Ising model on the 1/5-depleted square lattice, with J₁, J₁′, J₂′, W and h

The infinite 1/5-depleted square lattice consists of the integer points (x, y) with x + 2y not divisible by 5, with metric R² = x² + y². Each site has a spin σ = ±1, and H = Σ J σᵢσⱼ + Σ W σᵢσⱼσₖ − Σ h σᵢ, counting each pair once, with couplings labelled by symmetry class. W acts on every image of the right triangle (1,0), (2,0), (1,1) (1 per site).

class | R² | example | pairs per site
1 | 1 | (1,0) to (2,0) | 1
1′ | 1 | (0,1) to (1,1) | 1/2
2′ | 2 | (1,0) to (2,1), ends share 2 class-1 neighbours | 1/2

Bound the ground-state energy per site, E₀, for (J₁, J₁′, J₂′, W, h) = (−4, 2, 2, −1, 3), (4, 1, −1, −1, 3) and (−10, 7, −6, −1, 4).

With spatial averages M = ⟨σ⟩, C = ⟨σᵢσⱼ⟩ and T = ⟨σᵢσⱼσₖ⟩, the energy per site is E = J₁C₁ + (1/2)J₁′C₁′ + (1/2)J₂′C₂′ + WT − hM. An inequality that holds in every state of a small cluster can be averaged over all the cluster's symmetry images. That makes it a linear constraint on these moments in any configuration, periodic or not. Below, a, b, c, … are the values on a cluster's sites, in order, and brackets give the classes of their pairs. Each step adds a constraint that the last optimum violates, and minimizes E again. The steps were picked from a wider search, with the final certificate known.

For (−4, 2, 2, −1, 3), E = −3M − 4C₁ + C₁′ + C₂′ − T. Term by term, E ≥ −10 at the moments (M, C₁, C₁′, C₂′, T) = (1, 1, −1, −1, 1).
On the pair a (0,1), b (1,1) [in class 1′], L₁ = ⟨(1−a)(1−b)⟩ = 1 − 2M + C₁′ ≥ 0. It was −2 at the last optimum; now linear programming gives E ≥ −8 at (1, 1, 1, −1, 1).
On (1,0), (2,1) [in class 2′], L₂ = ⟨(1−a)(1−b)⟩ = 1 − 2M + C₂′ ≥ 0. It was −2; now E ≥ −7 at (0, 1, −1, −1, 1).
On the right triangle a (1,0), b (2,0), c (1,1) [ab, ac in class 1; bc in 2′], ⟨(b+c−a)²⟩ = 3 − 4C₁ + 2C₂′ ≥ 1, as the sum is odd, so L₃ = 1 − 2C₁ + C₂′ ≥ 0. It was −2; now E ≥ −6 at (1, 1, 1, 1, 1).
The certificate is E + 6 = L₁ + (1/2)L₂ + (1/2)L₃ + 3(1 − C₁) + (1 − T), in which no term is negative. From above, a search of periodic cells suggests σ = +1 everywhere. Per cell 0 of 4, 0 of 2 and 0 of 2 pairs are antiparallel, which matches the optimum, so E₀ = −6.
Relative to the ordering energy (a uniformly random configuration’s energy minus this one’s), 6, the gap went 67%, 33%, 17%, 0, and dropping one constraint reopens it to 33% (L₁) or 17% (L₃). Dropping just L₂ costs nothing. For general couplings the multipliers are J₁′/2 on L₁, (h − J₁′)/2 on L₂, (J₁′ + J₂′ − h)/2 on L₃, h − J₁ − J₁′ − J₂′ on (1 − C₁) and −W on (1 − T). Varying W alone, the proof holds for W ≤ 0.

For (4, 1, −1, −1, 3), E = −3M + 4C₁ + (1/2)C₁′ − (1/2)C₂′ − T. With L₁ to L₃, E ≥ −8 at (1, −1, 1, 1, 1).
On (1,0), (2,0) [in class 1], L₄ = ⟨(1−a)(1−b)⟩ = 1 − 2M + C₁ ≥ 0. It was −2; now E ≥ −6 at (0, −1, −1, 1, 1).
On (1,0), (2,0), (1,1) [bc in class 2′; abc in T], ⟨(1+a)(1−b)(1+c) + (1+a)(1+b)(1−c)⟩ = 2 + 2M − 2C₂′ − 2T, so L₅ = 1 + M − C₂′ − T ≥ 0. It was −1; now E ≥ −11/2 at (0, −1, −1, 0, 1).
On the sites of L₃, (a+b+c)² ≥ 1 gives L₆ = 1 + 2C₁ + C₂′ ≥ 0. It was −1; now E ≥ −5 at (0, −1, −1, 1, 0).
The certificate is E + 5 = (1/2)L₁ + (3/2)L₄ + L₅ + (1/2)L₆ + (3/2)(1 + C₁). Take σ = −1 only where x + y ≡ 0 mod 2 (8-site cell). Per cell 8 of 8, 4 of 4 and 0 of 4 pairs are antiparallel, which matches the optimum, so E₀ = −5.
Relative to the ordering energy, 5, the gap went 60%, 20%, 10%, 0, and dropping one constraint reopens it to 60% (L₄), 20% (L₅) or 10% (L₆). Dropping just L₁ costs nothing. As C₂′ = 1 + L₆ − 2(1 + C₁), and C₂′ ≤ 1 always, any configuration within ε of E₀ has 1 − (4/3)ε ≤ C₂′ ≤ 1.

For (−10, 7, −6, −1, 4), E = −4M − 10C₁ + (7/2)C₁′ − 3C₂′ − T. With L₁ to L₆, E ≥ −33/2 at (0, 1, −1, 1, 0).
The certificate is E + 33/2 = (5/2)L₁ + L₅ + 10(1 − C₁) + (1 + C₁′) + 2(1 − C₂′). Take σ = −1 only where 3x + y ≡ 1, 2, 8, 9 mod 10 (8-site cell). Per cell 0 of 8, 4 of 4 and 0 of 4 pairs are antiparallel, which matches the optimum, so E₀ = −33/2.
Relative to the ordering energy, 33/2, dropping one constraint reopens the gap to 30% (L₁) or 6.1% (L₅). The simpler choice of σ = +1 everywhere has moments (1, 1, 1, 1, 1), so the certificate's nonzero term is 1 + C₁′ = 2, and it lies 2 above the lower bound.

The searches whose results were kept took 0.2 s.